Squares of spin sums for a Heisenberg magnet on two tetrahedra that share a corner

Site i has spin sᵢ and spin vector Sᵢ (ħ = 1). Enclose the lowest eigenvalue E₀ of
  (a) H = S₁·S₂ + S₁·S₃ + S₁·S₄ + S₂·S₃ + S₂·S₄ + S₃·S₄ + S₄·S₅ + S₄·S₆ + S₄·S₇ + S₅·S₆ + S₅·S₇ + S₆·S₇, with spin 5/2 on sites 1, 2, 3, 5, 6 and 7; 3/2 on site 4
  (b) H = S₁·S₂ + S₁·S₃ + S₁·S₄ + S₂·S₃ + S₂·S₄ + S₃·S₄ + S₄·S₅ + S₄·S₆ + S₄·S₇ + S₅·S₆ + S₅·S₇ + S₆·S₇, with all spins 3/2
  (c) H = S₁·S₂ + S₁·S₃ + S₁·S₄ + S₂·S₃ + S₂·S₄ + S₃·S₄ + S₄·S₅ + S₄·S₆ + S₄·S₇ + S₅·S₆ + S₅·S₇ + S₆·S₇, with all spins 1
  (d) H = S₁·S₂ + S₁·S₃ + S₁·S₄ + S₂·S₃ + S₂·S₄ + S₃·S₄ + S₄·S₅ + S₄·S₆ + S₄·S₇ + S₅·S₆ + S₅·S₇ + S₆·S₇, with all spins 2

Bounds are rounded outwards (lower ones down, upper ones up). Percentages come from the rounded numbers as printed, and those for product states are rounded up.

(a) Each Sᵢ² is a number, so any diagonal may be added to the matrix of couplings. The diagonal (1, 1, 1, 2, 1, 1, 1) makes it positive semidefinite:
  2H + S₁² + S₂² + S₃² + 2S₄² + S₅² + S₆² + S₇² = (S₁ + S₂ + S₃ + S₄)² + (S₄ + S₅ + S₆ + S₇)².
So E₀ ≥ −[35/4 + 35/4 + 35/4 + 2·(15/4) + 35/4 + 35/4 + 35/4]/2 = −30.

For an upper bound, take coherent spins in a plane, with sites 1 to 7 at 0°, 60°, 210°, 210°, 60°, 0°, 210°. Each bond gives its coupling times sᵢsⱼ times a cosine. Leaving out any zeros, ⟨H⟩ = (25/4)·(1/2) + (25/4)·(−√3/2) + (15/4)·(−√3/2) + (25/4)·(−√3/2) + (15/4)·(−√3/2) + 15/4 + (15/4)·(−√3/2) + (15/4)·(−√3/2) + 15/4 + (25/4)·(1/2) + (25/4)·(−√3/2) + (25/4)·(−√3/2) = 55/4 − 20√3 ≤ −20.8910. For classical vectors of lengths sᵢ the same identity gives H ≥ −21, so no product state is more than 0.6% deeper.

To do better, take the state with
  S₂ + S₅ (spin 5) and S₄ coupled to spin 7/2 up, with scalar product −9 and ⟨S₂ᶻ⟩ = ⟨S₅ᶻ⟩ = 7/3, ⟨S₄ᶻ⟩ = −7/6
  the singlets S₁·S₃ = S₆·S₇ = −35/4
In a group of sites at its largest spin p, Sᵢ acts as sᵢ/p times the group's spin, and an inner bond gives sᵢsⱼ. The moments follow from a rule: if spins p and q are coupled to total spin S with Sᶻ = S, the first has the mean z component [S(S+1) + p(p+1) − q(q+1)]/(2S + 2). A bond between separate factors of the state gives ⟨Sᵢᶻ⟩⟨Sⱼᶻ⟩. This gives ⟨H⟩ = −35/4 − 9/2 − 9/2 − 35/4 = −53/2 = −26.5.

Hence −30 ≤ E₀ ≤ −26.5, a gap of 13% of the trial energy's depth below the spectrum's mean (at 0).

(b) The diagonal (1, 1, 1, 2, 1, 1, 1) makes the couplings positive semidefinite:
  2H + S₁² + S₂² + S₃² + 2S₄² + S₅² + S₆² + S₇² = (S₁ + S₂ + S₃ + S₄)² + (S₄ + S₅ + S₆ + S₇)².
So E₀ ≥ −[15/4 + 15/4 + 15/4 + 2·(15/4) + 15/4 + 15/4 + 15/4]/2 = −15.

For an upper bound, take coherent spins in a plane, with sites 1 to 7 at 0°, 0°, 180°, 180°, 0°, 0°, 180°. Then ⟨H⟩ = 9/4 + (9/4)·(−1) + (9/4)·(−1) + (9/4)·(−1) + (9/4)·(−1) + 9/4 + (9/4)·(−1) + (9/4)·(−1) + 9/4 + 9/4 + (9/4)·(−1) + (9/4)·(−1) = −9. For classical vectors the same identity gives H ≥ −9, so this is a classical ground state.

To do better, take the state with
  S₄ and S₂ + S₅ (spin 3) coupled to spin 3/2 up, with scalar product −6 and ⟨S₂ᶻ⟩ = ⟨S₅ᶻ⟩ = 6/5, ⟨S₄ᶻ⟩ = −9/10
  the singlets S₁·S₃ = S₆·S₇ = −15/4
This gives ⟨H⟩ = −15/4 − 3 − 3 − 15/4 = −27/2 = −13.5.

Hence −15 ≤ E₀ ≤ −13.5, a gap of 11% of the trial energy's depth below the spectrum's mean (at 0). Numerically (uncertified) E₀ ≈ −13.5000, so the lower bound has all of the slack.

(c) The diagonal (1, 1, 1, 2, 1, 1, 1) makes the couplings positive semidefinite:
  2H + S₁² + S₂² + S₃² + 2S₄² + S₅² + S₆² + S₇² = (S₁ + S₂ + S₃ + S₄)² + (S₄ + S₅ + S₆ + S₇)².
So E₀ ≥ −[2 + 2 + 2 + 2·2 + 2 + 2 + 2]/2 = −8.

For an upper bound, take coherent spins in a plane, with sites 1 to 7 at 0°, 0°, 180°, 180°, 0°, 0°, 180°. Then ⟨H⟩ = 1 − 1 − 1 − 1 − 1 + 1 − 1 − 1 + 1 + 1 − 1 − 1 = −4. For classical vectors the same identity gives H ≥ −4, so this is a classical ground state.

To do better, take the state with
  S₂ + S₇ (spin 2) and S₄ coupled to spin 1 up, with scalar product −3 and ⟨S₂ᶻ⟩ = ⟨S₇ᶻ⟩ = 3/4, ⟨S₄ᶻ⟩ = −1/2
  the singlets S₁·S₃ = S₅·S₆ = −2
This gives ⟨H⟩ = −2 − 3/2 − 3/2 − 2 = −7.

Hence −8 ≤ E₀ ≤ −7, a gap of 14% of the trial energy's depth below the spectrum's mean (at 0). Numerically E₀ ≈ −7.0000, so the lower bound has all of the slack.

(d) The diagonal (1, 1, 1, 2, 1, 1, 1) makes the couplings positive semidefinite:
  2H + S₁² + S₂² + S₃² + 2S₄² + S₅² + S₆² + S₇² = (S₁ + S₂ + S₃ + S₄)² + (S₄ + S₅ + S₆ + S₇)².
So E₀ ≥ −[6 + 6 + 6 + 2·6 + 6 + 6 + 6]/2 = −24.

For an upper bound, take coherent spins in a plane, with sites 1 to 7 at 0°, 0°, 180°, 180°, 0°, 0°, 180°. Then ⟨H⟩ = 4 + 4·(−1) + 4·(−1) + 4·(−1) + 4·(−1) + 4 + 4·(−1) + 4·(−1) + 4 + 4 + 4·(−1) + 4·(−1) = −16. For classical vectors the same identity gives H ≥ −16, so this is a classical ground state.

To do better, take the state with
  S₁ + S₅ (spin 4) and S₄ coupled to spin 2 up, with scalar product −10 and ⟨S₁ᶻ⟩ = ⟨S₅ᶻ⟩ = 5/3, ⟨S₄ᶻ⟩ = −4/3
  the singlets S₂·S₃ = S₆·S₇ = −6
This gives ⟨H⟩ = −5 − 6 − 5 − 6 = −22.

Hence −24 ≤ E₀ ≤ −22, a gap of 9.1% of the trial energy's depth below the spectrum's mean (at 0).